Barta bounds for the even (1,1) level of charges 3 and 2 in a plane at R = 1

An electron in ℝ² has H = −½Δ − 3/r_A − 2/r_B in atomic units, with A and B fixed 1 apart. With ξ = r_A+r_B and η = r_B−r_A, the even (1,1) state is f(ξ)g(η), where f has one node and g has one node. We enclose its energy E without any integral.

Bounds are rounded outwards (lower ones down, upper ones up). Gaps come from the printed bounds.

For E = −2p², 2r_Ar_B(H−E) acts on fg as the sum of
X = −(ξ²−1)∂² − ξ∂ + p²(ξ²−1) − 5ξ and Y = −(1−η²)∂² + η∂ + p²(1−η²) − η.
X's second eigenvalue α and Y's second β grow with p and cancel at this level, so α + β ≥ 0 at some p proves E ≥ −2p². Barta's inequality, applied between the nodes, keeps them within the ranges of Xf/f and Yg/g for trial functions with the right numbers of nodes. These ratios have poles unless Xf and Yg vanish at the nodes.

From below, take p = 1.098, t = (ξ−1)/(ξ+1) in [0,1), and f = (ξ+1)^(1.777) e^(−1.098ξ)h(t). Then Xf/f has the term (2.196×2.277 − 5)ξ ≥ 0.000292, and the rest is −4.7908 − 2.2692t − [t(1−t)²h″ + (0.5 − 2.838t − 2.054t²)h′]/h. Put h = (t−0.1602)exp(∫v dt) with v ≈ 0.0326, which makes Xf vanish at 0.1602. That makes the rest
−1.6860 − 0.0040t + 0.0039t² − 0.0011t³,
whose turning and end values are −1.6860 at t = 0, −1.6872 at 0.73 and −1.6871 at 1. Adding the ξ term's 0.000292, α ≥ −1.687.
Put g = (η−0.58)exp(∫v dη) with v = ℓ + (η−0.58)(0.316), where ℓ ≈ 0.4370 has the least degree that makes Yg vanish at 0.58. Then Yg/g = 1.2056 − η − 1.2056η² − (1−η²)(0.3804 + 0.1604η + 0.0999η²) + η(0.2537 + 0.316η) − (−0.8749 − 0.8740η − 0.632η²), the last bracket coming from differentiating the factor (η−0.58). That is
1.7002 − 0.0326η + 0.0229η² + 0.1604η³ + 0.0999η⁴,
whose turning and end values are 1.6952 at η = −1, 1.7092 at −0.40, 1.6960 at 0.20 and 1.9507 at 1. So β ≥ 1.695, α + β ≥ 0.008, and E ≥ −2(1.098)² ≥ −2.412. Here and below, coefficients are shown rounded, but each step and value uses the exact ones.

From above, take p = 1.09, and f = (ξ+1)^(1.79) e^(−1.09ξ)h(t). Then Xf/f has the term (2.18×2.29 − 5)ξ ≤ −0.0078, and the rest is −4.7972 − 2.3091t − [t(1−t)²h″ + (0.5 − 2.78t − 2.08t²)h′]/h. Put h = (t−0.163)exp(∫v dt) with v ≈ 0.0368, which makes Xf vanish at 0.163. That makes the rest
−1.7481 + 0.0070t + 0.0057t² − 0.0014t³,
which runs from −1.7481 at t = 0 to −1.7368 at 1. Adding the ξ term's −0.0078, α ≤ −1.744.
Put g = (η−0.54)exp(∫v dη) with v = ℓ + (η−0.54)(0.3), where ℓ ≈ 0.3811 has the least degree that makes Yg vanish at 0.54. Then Yg/g = 1.1881 − η − 1.1881η² − (1−η²)(0.3480 + 0.1315η + 0.09η²) + η(0.2191 + 0.3η) − (−0.8116 − 0.7623η − 0.6η²)
= 1.6517 − 0.1501η − 0.0301η² + 0.1315η³ + 0.09η⁴,
whose turning and end values are 1.7302 at η = −1, 1.5902 at 0.56 and 1.6931 at 1. So β ≤ 1.731, α + β ≤ −0.013, and E ≤ −2(1.09)² ≤ −2.376.

At p = 1.098, α's floor −1.687 becomes −2.45 with the node 0.1602 at 0.1502 and −1.95 with the node 0.1602 at 0.1702. At p = 1.098, β's floor 1.695 becomes 1.53 with the node 0.58 at 0.53, 1.60 with the node 0.58 at 0.63 and 1.19 without the coefficient 0.316. Without (ξ+1)^(1.777), Xf/f would fall like −3.902ξ and give no bound.

Tuning p, the nodes and the polynomials in the two exponents, of the listed degrees in t and η, gives these bounds on E. It starts from a fit to the finite-difference results below. The slack is how far the floors lie under α and β at the true p.
degrees | lower | upper | gap/(−E) | slack under α, β | time
1, 1 | −2.59 | −2.17 | 18% | 0.0002, 0.4 | 0.1 s
1, 2 | −2.408 | −2.394 | 0.58% | 0.0002, 0.02 | 70 ms
2, 3 | −2.4009 | −2.3956 | 0.22% | 3×10⁻⁵, 0.008 | 90 ms
2, 4 | −2.39779 | −2.39733 | 0.019% | 3×10⁻⁵, 0.0005 | 80 ms
3, 5 | −2.39764 | −2.39753 | 0.0046% | <10⁻⁶, 0.0001 | 90 ms
4, 7 | −2.3975765 | −2.3975747 | 7.5×10⁻⁵% | <10⁻⁶, 2×10⁻⁶ | 0.1 s

Finite differences, uncertified, give E ≈ −2.39758 and α = −β ≈ −1.715, with f vanishing at t ≈ 0.161 and g vanishing at η ≈ 0.549.